An image state above a polarizable sheet

A sheet with screening length r₀ = 100 gives v = 0.25/z − 0.25∫₀^∞ e^(−t) dt/(z + 50t). In atomic units H = −½ d²/dz² + V on the continuum z > 0, with a hard wall at 0 and V = −v. Enclose E, the second level.

Bounds are rounded outwards (lower ones down, upper ones up), and coefficients so as to raise the parabola. Gaps and percentages come from the printed numbers.

Near 0, v ≈ 0.25/z − 0.005 ln(28.07/z), and far out v ≈ 12.5/z² − 1250/z³. Since V ≥ −0.25/z, the Coulomb level with one node, n = 2, gives E ≥ −0.25²/(2·2²) = −1/128. V is concave in z², so it lies below the parabola −0.000938 + 0.00000002936z² that touches at z = 120. Its frequency is ω = √0.00000005872, so E ≤ −0.000938 + 3.5ω ≤ −0.000089.

Some values, each from the unrounded v:
z | z·v | V | parabola
0.9 | 0.234 | −0.260 | −9.38e-4
3 | 0.213 | −0.0711 | −9.38e-4
7 | 0.189 | −0.0269 | −9.37e-4
10 | 0.175 | −0.0175 | −9.35e-4
20 | 0.145 | −0.00726 | −9.26e-4
30 | 0.126 | −0.00419 | −9.12e-4
40 | 0.112 | −0.00279 | −8.91e-4
70 | 0.0850 | −0.00121 | −7.94e-4
100 | 0.0693 | −6.93e-4 | −6.44e-4

Temple's E ≥ ⟨H⟩ − variance/(ρ − ⟨H⟩) needs a floor ρ under all but two levels. Counting nodes in a staircase below V gives ρ = −0.00067.

Lehmann's and Ritz's bounds from z (1 + (α − 0.25)z)exp(−αz), with a geometric sequence of α chosen afresh in each row. The moments (uncertified) are Ritz's, and the variance is that of the mixture with the highest Temple bound. Gaps are relative to the binding at the best upper bound.
functions | first α | ratio | ⟨z⟩ | ⟨v⟩ | variance | lower | upper | gap/binding | seconds, given the α
2 | 0.089 | 3 | 31.5 | 0.00707 | 1.5e-7 | −0.002947 | −0.002876 | 0.025 | 0.02
3 | 0.089 | 3 | 31.5 | 0.00704 | 8.5e-8 | −0.002916 | −0.002876 | 0.014 | 0.02
4 | 0.05 | 2 | 29.7 | 0.00796 | 1.0e-7 | −0.0028981 | −0.0028896 | 0.0029 | 0.02
6 | 0.08 | 1.5 | 29.9 | 0.00776 | 2.9e-9 | −0.0028937 | −0.0028926 | 3.8e-4 | 0.03
9 | 0.05 | 1.5 | 29.8 | 0.00777 | 6.3e-10 | −0.00289296 | −0.00289284 | 4.1e-5 | 0.04
13 | 0.03 | 1.5 | 29.8 | 0.00777 | 1.2e-11 | −0.0028928724 | −0.0028928670 | 1.9e-6 | 0.05
18 | 0.06 | 1.3 | 29.8 | 0.00777 | 3.1e-12 | −0.00289286899 | −0.00289286841 | 2.0e-7 | 0.07

So −0.00289286899 ≤ E ≤ −0.00289286841. Half of the variance comes from z < 12 with two functions, and from z < 70 with 18. Relative to the binding energy, the earlier lower bound falls short of the best upper one by 170% (Coulomb). The state is bound by about 78.7 meV, 1.6 nm above the wall on average.

Varying r₀:
r₀ | lower | upper
35 | −0.0010106 | −0.0010104
70 | −0.0021947 | −0.0021945
100 | −0.0028929 | −0.0028928
140 | −0.0035555 | −0.0035553
280 | −0.0048130 | −0.0048128